The saturation field of a spin-(2, 1, ½) Heisenberg strip with three sites, five squares and one pendant spin per cell

Each cell n ∈ ℤ has spins aₙ, bₙ and cₙ of lengths 2, 1 and ½ (ħ = 1), and

H = H₀ − h Sᶻ_total, with H₀ = Σₙ [aₙ·bₙ + aₙ·cₙ + cₙ·aₙ₊₂ + aₙ·aₙ₊₁ + cₙ·cₙ₊₁].

Bracket h_sat, the least h at which the polarized state is a ground state.

Upper bounds are rounded up.

The polarized state has ⟨H₀⟩ = 2 + 2 × 1 + 4 + 1/4 = 8.25 per cell. A magnon (one spin lowered by a step) of momentum k costs an eigenvalue of h + T, where the Hermitian matrix T has

T_aa = −6 + 4 cos k, T_bb = −2, T_cc = −5 + cos k, T_ab = √2, T_ac = 1 + e^(−2ik), T_bc = 0.

With u = cos k, det(h + T) = h³ + 5uh² − 13h² − 36uh + 50h + 50u − 50. This is h(h² − 8h + 14) at k = 0 and h³ − 18h² + 86h − 100 at k = π. Over all k, the largest root in h occurs at k = π. Below it a magnon lowers the energy, so h_sat ≥ h₁ ≈ 11.018768.

For each spin let ν = s − Sᶻ and β = S⁺/√(2s). Then, summing the quadratic form over sites, H = const + β†(h + T)β + V, with

V = Σₙ [ν(aₙ)ν(bₙ) + ν(aₙ)ν(cₙ) + ν(cₙ)ν(aₙ₊₂) + ν(aₙ)ν(aₙ₊₁) + ν(cₙ)ν(cₙ₊₁) + (h − 6) ν(aₙ)(ν(aₙ) − 1)/4 + (h − 2) ν(bₙ)(ν(bₙ) − 1)/2].

Every part is nonnegative at h₁, so h_sat = h₁ exactly.

For comparison, H is the sum of the translates of

K = a₂·b₂ + a₂·c₂ + c₁·a₃ + a₂·a₃ + c₁·c₂ − h[(1/2) (aᶻ₂ + aᶻ₃ + cᶻ₁ + cᶻ₂) + bᶻ₂],

whose polarized state lies below all its states with 1, 2, 3 and 4 magnons beyond h ≈ 11.169, 10.189, 9.222 and 8.279 respectively (no larger number needs more than the highest of these), so h_sat ≤ 11.169. Adding to K the best terms that cancel between translates gives 11.01877.

With coupling g on cₙ·cₙ₊₁, the cluster c₁…c₃ confirms each h₁ as h_sat to 0.00001:

g | h₁ | reached at
−1 | 6 + √22 ≈ 10.6904 | k = π
0.25 | 10.8553 | k = π
0.5 | 10.9024 | k = π
1.5 | 11.1759 | k = π
2 | 11.3921 | k = π
3 | 12.1014 | k = π